XY triangular-lattice fragment of seven spins with a mode that stretches one bond and shortens another

With Pauli matrices X, Y, Z, and no cut-off on the quanta, whose energy is the unit,
H = h + a†a + gV(a + a†), g = 0.4,
h = −0.5(X₁X₂ + Y₁Y₂ + X₂X₃ + Y₂Y₃ + X₃X₄ + Y₃Y₄ + X₄X₅ + Y₄Y₅ + X₄X₆ + Y₄Y₆ + X₄X₇ + Y₄Y₇ + X₅X₆ + Y₅Y₆ + X₆X₇ + Y₆Y₇),
V = −X₃X₄ − Y₃Y₄ + X₅X₆ + Y₅Y₆.
Enclose the lowest energy E.

Bounds are rounded outwards (lower ones down, upper ones up). Gaps come from the printed numbers.

h has the lowest level −5.062. With |A|² = A†A, dropping |a + gV|² leaves h − 0.16V² ≥ −5.647, where
V² = 4 − 2(Z₃Z₄ + Z₅Z₆) − 2(X₃X₄X₅X₆ + X₃X₄Y₅Y₆ + Y₃Y₄X₅X₆ + Y₃Y₄Y₅Y₆).
The bound ignores the commutators
C = [h, V] = i(X₂Z₃Y₄ − Y₂Z₃X₄ − X₃Z₄Y₅ + Y₃Z₄X₅ − X₃Z₄Y₆ + Y₃Z₄X₆ − X₃Z₄Y₇ + Y₃Z₄X₇ − X₄Y₅Z₆ − X₄Z₅Y₆ + Y₄X₅Z₆ + Y₄Z₅X₆ + X₅Z₆Y₇ − Y₅Z₆X₇),
D = [V, C] = 2(X₂X₃ + Y₂Y₃ + X₄X₇ + Y₄Y₇ + X₆X₇ + Y₆Y₇) + 4(X₄X₅ + Y₄Y₅ + X₄X₆ + Y₄Y₆) + 4(X₃Z₄X₅Z₆ + X₃Z₄Z₅X₆ + Y₃Z₄Y₅Z₆ + Y₃Z₄Z₅Y₆),
C†C = 14 − 2(Z₂Z₄ + Z₃Z₅ + Z₃Z₆ + Z₃Z₇ + Z₄Z₅ + Z₄Z₆ − X₄X₇ − Y₄Y₇ − X₅X₇ − Y₅Y₇ + Z₅Z₇ − X₆X₇ − Y₆Y₇) + 4(X₅X₆ + Y₅Y₆) + 2(X₂X₃X₄X₅ + X₂Y₃X₄Y₅ + Y₂X₃Y₄X₅ + Y₂Y₃Y₄Y₅ + X₂X₃X₄X₆ + X₂Y₃X₄Y₆ + Y₂X₃Y₄X₆ + Y₂Y₃Y₄Y₆ + X₂X₃X₄X₇ + X₂Y₃X₄Y₇ + Y₂X₃Y₄X₇ + Y₂Y₃Y₄Y₇ + X₂Z₃X₅Z₆ + X₂Z₃Z₅X₆ + Y₂Z₃Y₅Z₆ + Y₂Z₃Z₅Y₆ − X₃Y₄X₅Y₆ − X₃Y₄Y₅X₆ − X₃Z₄X₅Z₆ − Y₃X₄X₅Y₆ − Y₃X₄Y₅X₆ − Y₃Z₄Y₅Z₆ + X₃Z₄Z₆X₇ + Y₃Z₄Z₆Y₇ + X₄X₅X₆X₇ + X₄Y₅X₆Y₇ + Y₄X₅Y₆X₇ + Y₄Y₅Y₆Y₇) − 4(X₃X₄X₅X₆ − X₃X₄Z₅Z₆ + Y₃Y₄Y₅Y₆ − Y₃Y₄Z₅Z₆) + 2(X₂Z₃Y₄X₅Z₆Y₇ − X₂Z₃Y₄Y₅Z₆X₇ − Y₂Z₃X₄X₅Z₆Y₇ + Y₂Z₃X₄Y₅Z₆X₇).

Eigenstates have ⟨[H, Va]⟩ = ⟨(C − V)a − gV²⟩ = 0. Adding cg times this and its adjoint turns the square into |a + g(1 − c)V − gcC|², and leaves h − g²[(1 + c²)V² − c(1 − c)D + c²C†C]. Its lowest level, a lower bound on E for any c, is at least −5.520 at c = 0.05, −5.445 at 0.1, −5.421 at 0.15, −5.448 at 0.2 and −5.531 at 0.25 (near the best of eleven values tried, 40 ms in all). For c = 0.15 the operator is
h − 0.1636V² + 0.0204D − 0.0036C†C.

The adiabatic bound works with the coordinate q = (a + a†)/2 instead. The zero-point energy of an oscillator of frequency κ gives a†a ≥ (1 − κ²)q² − (1 − κ)/2, and what is left can be minimized at each q. The lowest level of h + 0.8qV is concave in q, so it lies above its chords, and its slope is at most 3.2 in size. At q = −2, −1.75, …, 2 it is at least −8.414, −7.768, −7.16, −6.602, −6.108, −5.697, −5.385, −5.178, −5.063, −5.022, −5.048, −5.151, −5.379, −5.815, −6.429, −7.123, −7.852. With κ = 0.3 the worst piece is −4.464 + 1.644q + 0.91q² − 0.35, at q ≈ −0.903, so E ≥ −5.557. A finer and wider grid gives −5.549 at κ = 0.3, and a coherent state at q = −0.625 gives E ≤ −5.136.

Ritz gives −5.194 with 1 quantum, −5.250 with 2, −5.2916 with 4 and −5.299592 with 8. From below, E ≥ x if every 128×128 pivot Fₙ = h + n − x − (n + 1)g²VFₙ₊₁⁻¹V is positive, where a completed square shows Fₙ ≥ n/2 for large n. With that and Ritz at 22 quanta, E is in [−5.2996369, −5.2996368] (0.4 s). Relative to the shift from h's level (≈ 0.238) the gaps are 146% (square), 51% (commutator) and 105% (adiabatic).

uncertified means | h | V² | D | C†C
lowest level at c = 0 | −4.73 | 5.73 | 19.14 | 36.76
at c = 0.15 | −4.71 | 5.79 | 17.95 | 36.63
Ritz state, with ⟨a†a⟩ ≈ 0.45 | −4.65 | 5.36 | 16.95 | 37.87

As g varies, with the lower bounds on the left:
g | square | commutator (c) | adiabatic (κ) | E | coherent state
0.1 | −5.087 | −5.075 (0.15) | −5.111 (0.94) | [−5.070, −5.069] | −5.063
0.2 | −5.167 | −5.117 (0.15) | −5.186 (0.82) | [−5.096, −5.095] | −5.068
0.3 | −5.327 | −5.206 (0.15) | −5.304 (0.65) | [−5.151, −5.150] | −5.081
0.4 | −5.647 | −5.421 (0.15) | −5.549 (0.3) | [−5.300, −5.299] | −5.136
0.6 | −7.639 | −7.435 (0.1) | −7.786 (0.05) | [−7.331, −7.330] | −7.295
0.8 | −11.689 | −11.568 (0.05) | −12.013 (0.05) | [−11.522, −11.521] | −11.512